The order of levels in a quartic-plus-octic potential in three dimensions

(a) A particle in three dimensions has H = −∇² + V with V = r⁸/4 − r⁴/4 (ħ²/2m = 1). Let E(n, ℓ) be the level with n radial nodes and angular momentum ℓ ≥ 0. Place E(1, 0) among the nodeless levels E(0, ℓ).
(b) As in (a), with V = r⁸/2 − r⁴/4.

Bounds are rounded outwards (lower ones down, upper ones up). Percentages come from the rounded numbers as printed.

(a) Sector ℓ = 0. Here ∇²ψ = ψ″ + 2ψ′/r, with weight r². Let ξ = P exp(−∫W dr) have one node. States that vanish at ξ's node form a subspace of codimension one, on which Barta's argument works on each side, so E(1, 0) ≥ inf U with U = Hξ/ξ = V + div W − W² + (2WP′ − ∇²P)/P and div W = W′ + 2W/r. W is chosen to cancel the pole, and primes mean d/dr. Take P = r² − 4/5 and W = 3r³/5 + 279r/200. Then
  2WP′ − ∇²P = 12r⁴/5 + 279r²/50 − 6 = (12r²/5 + 15/2)(r² − 4/5)
  V + div W − W² = r⁸/4 − 9r⁶/25 − 481r⁴/250 + 42159r²/40000 + 837/200
  U = r⁸/4 − 9r⁶/25 − 481r⁴/250 + 138159r²/40000 + 2337/200
  U − 2337/200 = (1/4)r⁴(r² − 2)² + (16/25)r²(r² − 731/320)² + 731r²/6400 ≥ 0
so E(1, 0) ≥ 2337/200 > 11.68.

Take φ = e^(−3r²/2) and the orthogonal χ = (r² − 1/2)φ. Matrix elements are taken as (g, Hh) = ∫(g′h′ + Vgh). Averaging over the normalized φ², ⟨rⁿ⁺²⟩/⟨rⁿ⟩ = (n + 3)/6, so ⟨r²⟩ = 1/2, ⟨r⁴⟩ = 5/12, ⟨r⁶⟩ = 35/72, ⟨r⁸⟩ = 35/48, ⟨r¹⁰⟩ = 385/288 and ⟨r¹²⟩ = 5005/1728. Then
  (φ, Hφ) = ⟨r⁸/4 − r⁴/4 + 9r²⟩ = 35/192 − 5/48 + 9/2 = 293/64
  (φ, Hχ) = ⟨r¹⁰/4 − r⁸/8 − r⁶/4 + 73r⁴/8 − 21r²/2⟩ = 385/1152 − 35/384 − 35/288 + 365/96 − 21/4 = −191/144
  (χ, Hχ) = ⟨r¹²/4 − r¹⁰/4 − 3r⁸/16 + 37r⁶/4 − 337r⁴/16 + 49r²/4⟩ = 5005/6912 − 385/1152 − 35/256 + 1295/288 − 1685/192 + 49/8 = 7253/3456
  ‖χ‖² = ⟨r⁴ − r² + 1/4⟩ = 5/12 − 1/2 + 1/4 = 1/6
The Ritz values solve (E − 293/64)(E − 7253/576) = 36481/3456, so E(0, 0) ≤ 4945/576 − √((577/144)² + 36481/3456) < 3.43 and E(1, 0) ≤ 4945/576 + √((577/144)² + 36481/3456) < 13.75.

Sector ℓ = 2, where ψ = r²f(r) times a harmonic and the weight is r⁶. The state f = e^(−ar²/2) has ⟨rⁿ⁺²⟩/⟨rⁿ⟩ = (n + 7)/(2a), and kinetic energy 7a/2. So ⟨H⟩ = 7a/2 + 9009/(64a⁴) − 63/(16a²), which has a minimum near a = 2.70, and a = 11/4 gives E(0, 2) ≤ 77/8 + 3276/1331 − 63/121 < 11.57.

Sector ℓ = 4, where ψ = r⁴f(r) times a harmonic and the weight is r¹⁰. Here H ≥ inf U with U = V + div W − W² and div W = W′ + 10W/r. For W = 3r,
  div W = 33 and W² = 9r²
  U = r⁸/4 − r⁴/4 − 9r² + 33
  U − 35/2 = r⁸/4 − r⁴/4 − 9r² + 31/2 = (r² − 2)²(r⁴/4 + r² + 3/4) + 2(r² − 5/2)² ≥ 0
so E(0, 4) ≥ 35/2 = 17.5.

So E(0, 2) < E(1, 0) < E(0, 4), with 11.68 ≤ E(1, 0) ≤ 13.75, a width of 22% of its numerical height above E(0, 0). These bounds don't place E(0, 3). Numerically (uncertified), E(1, 0) ≈ 12.609, E(0, 0) ≈ 3.340, E(0, 2) ≈ 10.905, E(0, 3) ≈ 15.758 and E(0, 4) ≈ 21.240.

(b) Sector ℓ = 0. Here ∇²ψ = ψ″ + 2ψ′/r, with weight r². Take P = r² − 27/40 and W = 4r³/5 + 757r/450. Then
  2WP′ − ∇²P = 16r⁴/5 + 1514r²/225 − 6 = (16r²/5 + 80/9)(r² − 27/40)
  V + div W − W² = r⁸/2 − 16r⁶/25 − 13237r⁴/4500 + 236951r²/202500 + 757/150
  U = r⁸/2 − 16r⁶/25 − 13237r⁴/4500 + 884951r²/202500 + 6271/450
  U − 41/3 = r²(r² − 19/10)²(r²/2 + 63/50) + (373/9000)(r² − 5/2)² + 2911r²/101250 + 71/7200 ≥ 0
so E(1, 0) ≥ 41/3 > 13.66.

Take φ = e^(−3r²/2) and the orthogonal χ = (r² − 1/2)φ. Averaging over the normalized φ², ⟨rⁿ⁺²⟩/⟨rⁿ⟩ = (n + 3)/6, so ⟨r²⟩ = 1/2, ⟨r⁴⟩ = 5/12, ⟨r⁶⟩ = 35/72, ⟨r⁸⟩ = 35/48, ⟨r¹⁰⟩ = 385/288 and ⟨r¹²⟩ = 5005/1728. Then
  (φ, Hφ) = ⟨r⁸/2 − r⁴/4 + 9r²⟩ = 35/96 − 5/48 + 9/2 = 457/96
  (φ, Hχ) = ⟨r¹⁰/2 − r⁸/4 − r⁶/4 + 73r⁴/8 − 21r²/2⟩ = 385/576 − 35/192 − 35/288 + 365/96 − 21/4 = −13/12
  (χ, Hχ) = ⟨r¹²/2 − r¹⁰/2 − r⁸/8 + 37r⁶/4 − 337r⁴/16 + 49r²/4⟩ = 5005/3456 − 385/576 − 35/384 + 1295/288 − 1685/192 + 49/8 = 4379/1728
  ‖χ‖² = ⟨r⁴ − r² + 1/4⟩ = 5/12 − 1/2 + 1/4 = 1/6
The Ritz values solve (E − 457/96)(E − 4379/288) = 169/24, so E(0, 0) ≤ 2875/288 − √((47/9)² + 169/24) < 4.13 and E(1, 0) ≤ 2875/288 + √((47/9)² + 169/24) < 15.85.

Sector ℓ = 2, where ψ = r²f(r) times a harmonic and the weight is r⁶. The state f = e^(−ar²/2) has ⟨rⁿ⁺²⟩/⟨rⁿ⟩ = (n + 7)/(2a), and kinetic energy 7a/2. So ⟨H⟩ = 7a/2 + 9009/(32a⁴) − 63/(16a²), which has a minimum near a = 3.13, and a = 3 gives E(0, 2) ≤ 21/2 + 1001/288 − 7/16 = 3899/288 < 13.54.

Sector ℓ = 3, where ψ = r³f(r) times a harmonic and the weight is r⁸. Here H ≥ inf U with U = V + div W − W² and div W = W′ + 8W/r. For W = r⁴/2 + 25r/12,
  div W = 6r³ + 75/4 and W² = r⁸/4 + 25r⁵/12 + 625r²/144
  U = r⁸/4 − 25r⁵/12 − r⁴/4 + 6r³ − 625r²/144 + 75/4
  U − 4414/243 = (r − 4/3)²[(r − 2/3)²(r⁴/4 + r³ + 23r²/9 + 13r/4 + 37/108) + (r − 2/9)² + 113/3888] + (511/2916)(r − 1)² ≥ 0
so E(0, 3) ≥ 4414/243 > 18.16.

So E(0, 2) < E(1, 0) < E(0, 3), with 13.66 ≤ E(1, 0) ≤ 15.85, a width of 20% of its numerical height above E(0, 0). Numerically (uncertified), E(1, 0) ≈ 14.695, E(0, 0) ≈ 3.943, E(0, 2) ≈ 12.760 and E(0, 3) ≈ 18.395.